Temple's inequality by Wick ordering in two dimensions

(a) A particle in two dimensions has H = −∇² + V with V = x⁴/2 + x²y²/5 + y⁴/2 + x² + xy/10 + 4y² (ħ²/2m = 1). E₀ is its lowest energy. Enclose E₀ from the mean and variance of H in a Gaussian.
(b) As in (a), with V = x⁴/2 + x²y²/5 + y⁴/2 + x² + 2xy + 4y².

Bounds are rounded outwards (lower ones down, upper ones up), and energy variances are rounded up. Gaps and percentages come from the rounded numbers as printed.

(a) The ground state is unchanged by every reversal of coordinates that keeps V; let E₁ be the next such level. With V₀ = 9x²/4 + 4y²,
  V − V₀ = (1/2)(x² − 3y²/10 − 5/4)² + (91/200)(y² − 75/182)² + (1/2)(xy + 1/10)² − 3929/4550
V₀'s first such excited state is the one that grows as x² times its Gaussian, at 3/2 + 2 + 3 + 3 = 19/2, so E₁ ≥ 19/2 − 3929/4550 > 43/5 = ρ. If E₁ ≥ ρ, then (H − E₀)(H − ρ) ≥ 0, so a state of mean energy η < ρ and variance σ² gives Temple's bounds η − σ²/(ρ − η) ≤ E₀ ≤ η.

If a Gaussian φ² gives x the variance α, the Wick powers :x²: = x² − α, :x³: = x³ − 3αx and :x⁴: = x⁴ − 6αx² + 3α² are orthogonal, with ⟨(:xⁿ:)²⟩ = n!αⁿ. Mixed powers are their products. In them, the constant term of Hφ/φ is η and the rest gives σ².

Take φ = e^(−3x²/4 − y²), with variances (1/3, 1/4). Then
  Hφ/φ = x⁴/2 + x²y²/5 + y⁴/2 − 5x²/4 + xy/10 + 7/2
    = (1/2):x⁴: + (1/5):x²y²: + (1/2):y⁴: − (1/5):x²: + (1/10):xy: + (49/60):y²: + 1613/480
  σ² = (1/2)²(8/27) + (1/5)²(1/36) + (1/2)²(3/32) + (1/5)²(2/9) + (1/10)²(1/12) + (49/60)²(1/8) ≤ 0.192
with 43% of that from :y²:. So η = 1613/480 and E₀ ≥ 1613/480 − 0.192/(43/5 − 1613/480) > 3.3237.

Take φ = e^(−3x²/4 − 9y²/8), with variances (1/3, 2/9). Then
  Hφ/φ = x⁴/2 + x²y²/5 + y⁴/2 − 5x²/4 + xy/10 − 17y²/16 + 15/4
    = (1/2):x⁴: + (1/5):x²y²: + (1/2):y⁴: − (37/180):x²: + (1/10):xy: − (79/240):y²: + 1207/360
  σ² = (1/2)²(8/27) + (1/5)²(16/729) + (1/2)²(128/2187) + (37/180)²(2/9) + (1/10)²(2/27) + (79/240)²(8/81) ≤ 0.111
with 67% of that from :x⁴:. So η = 1207/360 and E₀ ≥ 1207/360 − 0.111/(43/5 − 1207/360) > 3.3316.

So 3.3316 ≤ E₀ ≤ 3.3528, a gap of 0.63% of the zero-point energy. Numerically (uncertified) E₀ ≈ 3.34336. On the same scale the lower bounds 3.3237 and 3.3316 miss it by 0.59% and 0.35%, and the upper bounds 3.3605 and 3.3528 by 0.51% and 0.28%.

(b) With V₀ = 9x²/4 + 9y²/4,
  V − V₀ = (1/2)(x² − 3y²/10 − 3/2)² + (91/200)(y² − 20/91)² + (1/2)(xy + 1)² + (1/4)(x + 2y)² + y²/2 − 1199/728
V₀'s first such excited state is the one that grows as x² times its Gaussian, at 3/2 + 3/2 + 3 + 3 = 9, so E₁ ≥ 9 − 1199/728 > 73/10 = ρ.

Take φ = e^(−x² − y²), with variances (1/4, 1/4). Then
  Hφ/φ = x⁴/2 + x²y²/5 + y⁴/2 − 3x² + 2xy + 4
    = (1/2):x⁴: + (1/5):x²y²: + (1/2):y⁴: − (11/5):x²: + 2:xy: + (4/5):y²: + 69/20
  σ² = (1/2)²(3/32) + (1/5)²(1/64) + (1/2)²(3/32) + (11/5)²(1/8) + 2²(1/16) + (4/5)²(1/8) ≤ 0.983
with 62% of that from :x²:. So η = 69/20 and E₀ ≥ 69/20 − 0.983/(73/10 − 69/20) = 24599/7700 > 3.194.

Take φ = e^(−3x²/4 − 9y²/8), with variances (1/3, 2/9). Then
  Hφ/φ = x⁴/2 + x²y²/5 + y⁴/2 − 5x²/4 + 2xy − 17y²/16 + 15/4
    = (1/2):x⁴: + (1/5):x²y²: + (1/2):y⁴: − (37/180):x²: + 2:xy: − (79/240):y²: + 1207/360
  σ² = (1/2)²(8/27) + (1/5)²(16/729) + (1/2)²(128/2187) + (37/180)²(2/9) + 2²(2/27) + (79/240)²(8/81) ≤ 0.406
with 73% of that from :xy:. So η = 1207/360 and E₀ ≥ 1207/360 − 0.406/(73/10 − 1207/360) = 40949/12600 > 3.249.

So 3.249 ≤ E₀ ≤ 3.353, a gap of 3.2% of the zero-point energy. Numerically (uncertified) E₀ ≈ 3.2981. On the same scale the lower bounds 3.194 and 3.249 miss it by 3.2% and 1.5%, and the upper bounds 3.450 and 3.353 by 4.6% and 1.7%.